Bazley against Temple for masses 3/2, 1 and 20 and charges −1, −1 and 20

In the 3D continuum (ħ = 1), three particles with masses 3/2, 1 and 20 and charges −1, −1 and 20 have
H = p₁²/3 + p₂²/2 + p₃²/40 + 1/r₁₂ − 20/r₁₃ − 20/r₂₃.
E is the bottom of the spectrum at zero total momentum.

Final and intermediate bounds are rounded outwards (lower ones down, upper ones up), with the masses around a fixed centre rounded up. Gaps come from the printed bounds.

1. Bazley's projection. Since p₃² = (p₁ + p₂)² = p₁²/3 − p₂²/2 + (3/2)((2/3)p₁ + p₂)², the kinetic energy is at least that of masses 1.47 and 1.03 around a fixed centre. Without 1/r₁₂ the ground state is exp(−29.4r₁₃ − 20.6r₂₃), at −294 − 206 = −500, and the next level is 309/2 higher. That alone gives E ≥ −500. The bare ground state has ⟨r₁₂⟩ = 3/58.8 + 3/41.2 − (3·29.4² + 7·29.4·20.6 + 3·20.6²)/(2·50³) ≤ 0.09142, so by Cauchy–Schwarz 1/r₁₂ is at least 1/0.09142 times its projector. That lifts this one state and leaves the next level where it is.
E ≥ −500 + min(1/0.09142, 309/2) ≥ −489.07. It also shows that H's second level is at least −345.5.

2. Unscreened exponents. For ψ = exp(−27.9r₁₃ − 19r₂₃),
Hψ/ψ = −468.45525 − 0.005/r₁₃ − 0.05/r₂₃ + 1/r₁₂ − 26.505·cos θ, with θ the angle at 3.
1/r₁₃ has mean and standard deviation 27.9, and 1/r₂₃ has 19; cos θ has mean 0 and variance 1/3. These are independent. Particle 2's cloud has the potential 1/r − (19 + 1/r)e^(−38r), and ⟨1/r₁₂²⟩ = ∫k dk/((1 + k²/3113.64)(1 + k²/1444))².
⟨1/r₁₂⟩ = 27.9·19·(27.9² + 3·27.9·19 + 19²)/46.9³ ≈ 14.0267
⟨1/r₁₂²⟩ = 2·530.1²·1139.41/417.41² − 8·530.1⁴·ln(27.9/19)/417.41³ ≈ 338.207, so Var(1/r₁₂) ≈ 141.46
⟨1/(r₁₂r₁₃)⟩ = 27.9²·19·65.9/46.9² ≈ 443.100, so their covariance is about 51.755
⟨1/(r₁₂r₂₃)⟩ = 19²·27.9·74.8/46.9² ≈ 342.505, so their covariance is about 75.998
⟨cos θ/r₁₂⟩ = 530.1²/46.9³ ≈ 2.7239
H's mean is −468.45525 − 0.005·27.9 − 0.05·19 + 14.0267, between −455.52 and −455.51, so E ≤ −455.51. Its variance, about (0.005·27.9)² + (0.05·19)² + 26.505²/3 + 141.46 − 0.01·51.755 − 0.1·75.998 − 53.01·2.7239, is at most 224.1.
Temple's inequality, mean − variance/(second level − mean), gives E ≥ −455.52 − 224.1/(455.51 − 345.5) ≥ −457.56.

3. Screened exponents. For ψ = exp(−27.7r₁₃ − 18.6r₂₃),
Hψ/ψ = −1095779/2400 − 89/(600r₁₃) − 0.47/r₂₃ + 1/r₁₂ − 25.761·cos θ.
1/r₁₃ has mean and standard deviation 27.7, and 1/r₂₃ has 18.6.
⟨1/r₁₂⟩ = 27.7·18.6·(27.7² + 3·27.7·18.6 + 18.6²)/46.3³ ≈ 13.80236
⟨1/r₁₂²⟩ = 2·515.22²·1113.25/421.33² − 8·515.22⁴·ln(27.7/18.6)/421.33³ ≈ 327.6460, so Var(1/r₁₂) ≈ 137.14
⟨1/(r₁₂r₁₃)⟩ = 27.7²·18.6·64.9/46.3² ≈ 432.0711, so their covariance is about 49.746
⟨1/(r₁₂r₂₃)⟩ = 18.6²·27.7·74/46.3² ≈ 330.8075, so their covariance is about 74.084
⟨cos θ/r₁₂⟩ = 515.22²/46.3³ ≈ 2.6745
H's mean is −1095779/2400 − (89/600)·27.7 − 0.47·18.6 + 13.80236, between −455.63 and −455.62, so E ≤ −455.62. Its variance, about ((89/600)·27.7)² + (0.47·18.6)² + 25.761²/3 + 137.14 − (89/300)·49.746 − 0.94·74.084 − 51.522·2.6745, is at most 229.5.
Temple's inequality gives E ≥ −455.63 − 229.5/(455.62 − 345.5) ≥ −457.72.

4. Retuned exponents, aimed at Temple's bound. For ψ = exp(−27.8r₁₃ − 18.9r₂₃),
Hψ/ψ = −1114727/2400 − 23/(300r₁₃) − 0.155/r₂₃ + 1/r₁₂ − 26.271·cos θ.
1/r₁₃ has mean and standard deviation 27.8, and 1/r₂₃ has 18.9.
⟨1/r₁₂⟩ = 27.8·18.9·(27.8² + 3·27.8·18.9 + 18.9²)/46.7³ ≈ 13.96155
⟨1/r₁₂²⟩ = 2·525.42²·1130.05/415.63² − 8·525.42⁴·ln(27.8/18.9)/415.63³ ≈ 335.0929, so Var(1/r₁₂) ≈ 140.17
⟨1/(r₁₂r₁₃)⟩ = 27.8²·18.9·65.6/46.7² ≈ 439.3610, so their covariance is about 51.230
⟨1/(r₁₂r₂₃)⟩ = 18.9²·27.8·74.5/46.7² ≈ 339.2274, so their covariance is about 75.354
⟨cos θ/r₁₂⟩ = 525.42²/46.7³ ≈ 2.7106
H's mean is −1114727/2400 − (23/300)·27.8 − 0.155·18.9 + 13.96155, between −455.57 and −455.56, so E ≤ −455.56. Its variance, about ((23/300)·27.8)² + (0.155·18.9)² + 26.271²/3 + 140.17 − (23/150)·51.230 − 0.31·75.354 − 52.542·2.7106, is at most 209.8.
Temple's inequality gives E ≥ −455.57 − 209.8/(455.56 − 345.5) ≥ −457.48.

Result: −457.48 ≤ E ≤ −455.62. Relative to the trial state's total binding, 455.62, the gaps are 9.7% (no repulsion), 7.3% (Bazley), 0.43% (Temple, unscreened exponents), 0.46% (Temple, screened exponents) and 0.41% (Temple, retuned exponents). A large basis gives −455.82 (uncertified), 1.66 above the lower bound and 0.2 below the upper. By Eckart's inequality, the ground state's weight in exp(−27.7r₁₃ − 18.6r₂₃) is at least (455.62 − 345.5)/(457.48 − 345.5) ≥ 0.983.

Second case. Three particles with masses 3/2, 1 and 20 and charges −1/2, −1 and 20 have
H = p₁²/3 + p₂²/2 + p₃²/40 + 1/(2r₁₂) − 10/r₁₃ − 20/r₂₃.

1. Bazley's projection. Since p₃² = (p₁ + p₂)² = −p₁²/3 + p₂²/4 + (3/4)((4/3)p₁ + p₂)², the kinetic energy is at least that of masses 1.54 and 0.988 around a fixed centre. Without 1/(2r₁₂) the ground state is exp(−15.4r₁₃ − 19.76r₂₃), at −77 − 197.6 = −274.6, and the next level is 231/4 higher. That alone gives E ≥ −274.6. The bare ground state has ⟨r₁₂⟩ = 3/30.8 + 3/39.52 − (3·15.4² + 7·15.4·19.76 + 3·19.76²)/(2·35.16³) ≤ 0.1272, so by Cauchy–Schwarz 1/(2r₁₂) is at least (1/2)/0.1272 times its projector.
E ≥ −274.6 + min((1/2)/0.1272, 231/4) ≥ −270.670. It also shows that H's second level is at least −216.85.

2. Unscreened exponents. For ψ = exp(−14r₁₃ − 19r₂₃),
Hψ/ψ = −31171/120 + 1/(30r₁₃) − 0.05/r₂₃ + 1/(2r₁₂) − 13.3·cos θ, with θ the angle at 3.
1/r₁₃ has mean and standard deviation 14, and 1/r₂₃ has 19; cos θ has mean 0 and variance 1/3. These are independent. Particle 2's cloud has the potential 1/r − (19 + 1/r)e^(−38r), and ⟨1/r₁₂²⟩ = ∫k dk/((1 + k²/784)(1 + k²/1444))².
⟨1/r₁₂⟩ = 14·19·(14² + 3·14·19 + 19²)/33³ ≈ 10.02950
⟨1/r₁₂²⟩ = 2·266²·557/165² − 8·266⁴·ln(19/14)/165³ ≈ 172.4642, so Var(1/r₁₂) ≈ 71.873
⟨1/(r₁₂r₁₃)⟩ = 14²·19·52/33² ≈ 177.8219, so their covariance is about 37.409
⟨1/(r₁₂r₂₃)⟩ = 19²·14·47/33² ≈ 218.1249, so their covariance is about 27.564
⟨cos θ/r₁₂⟩ = 266²/33³ ≈ 1.9689
H's mean is −31171/120 + (1/30)·14 − 0.05·19 + (1/2)·10.02950, between −255.227 and −255.226, so E ≤ −255.226. Its variance, about ((1/30)·14)² + (0.05·19)² + 13.3²/3 + (1/4)·71.873 + (1/30)·37.409 − 0.05·27.564 − 13.3·1.9689, is at most 51.74.
Temple's inequality, mean − variance/(second level − mean), gives E ≥ −255.227 − 51.74/(255.226 − 216.85) ≥ −256.576.

3. Retuned exponents, aimed at Temple's bound. For ψ = exp(−13.8r₁₃ − 19r₂₃),
Hψ/ψ = −257.766 − 0.11/r₁₃ − 0.05/r₂₃ + 1/(2r₁₂) − 13.11·cos θ.
1/r₁₃ has mean and standard deviation 13.8, and 1/r₂₃ has 19.
⟨1/r₁₂⟩ = 13.8·19·(13.8² + 3·13.8·19 + 19²)/32.8³ ≈ 9.942149
⟨1/r₁₂²⟩ = 2·262.2²·551.44/170.56² − 8·262.2⁴·ln(19/13.8)/170.56³ ≈ 169.5469, so Var(1/r₁₂) ≈ 70.701
⟨1/(r₁₂r₁₃)⟩ = 13.8²·19·51.8/32.8² ≈ 174.2183, so their covariance is about 37.017
⟨1/(r₁₂r₂₃)⟩ = 19²·13.8·46.6/32.8² ≈ 215.7866, so their covariance is about 26.886
⟨cos θ/r₁₂⟩ = 262.2²/32.8³ ≈ 1.9482
H's mean is −257.766 − 0.11·13.8 − 0.05·19 + (1/2)·9.942149, between −255.263 and −255.262, so E ≤ −255.262. Its variance, about (0.11·13.8)² + (0.05·19)² + 13.11²/3 + (1/4)·70.701 − 0.11·37.017 − 0.05·26.886 − 13.11·1.9482, is at most 47.22.
Temple's inequality gives E ≥ −255.263 − 47.22/(255.262 − 216.85) ≥ −256.493.

Result: −256.493 ≤ E ≤ −255.262. Relative to the trial state's total binding, 255.262, the gaps are 7.6% (no repulsion), 6.0% (Bazley), 0.51% (Temple, unscreened exponents) and 0.48% (Temple, retuned exponents). A large basis gives −255.371 (uncertified). By Eckart's inequality, the ground state's weight in exp(−13.8r₁₃ − 19r₂₃) is at least (255.262 − 216.85)/(256.493 − 216.85) ≥ 0.968.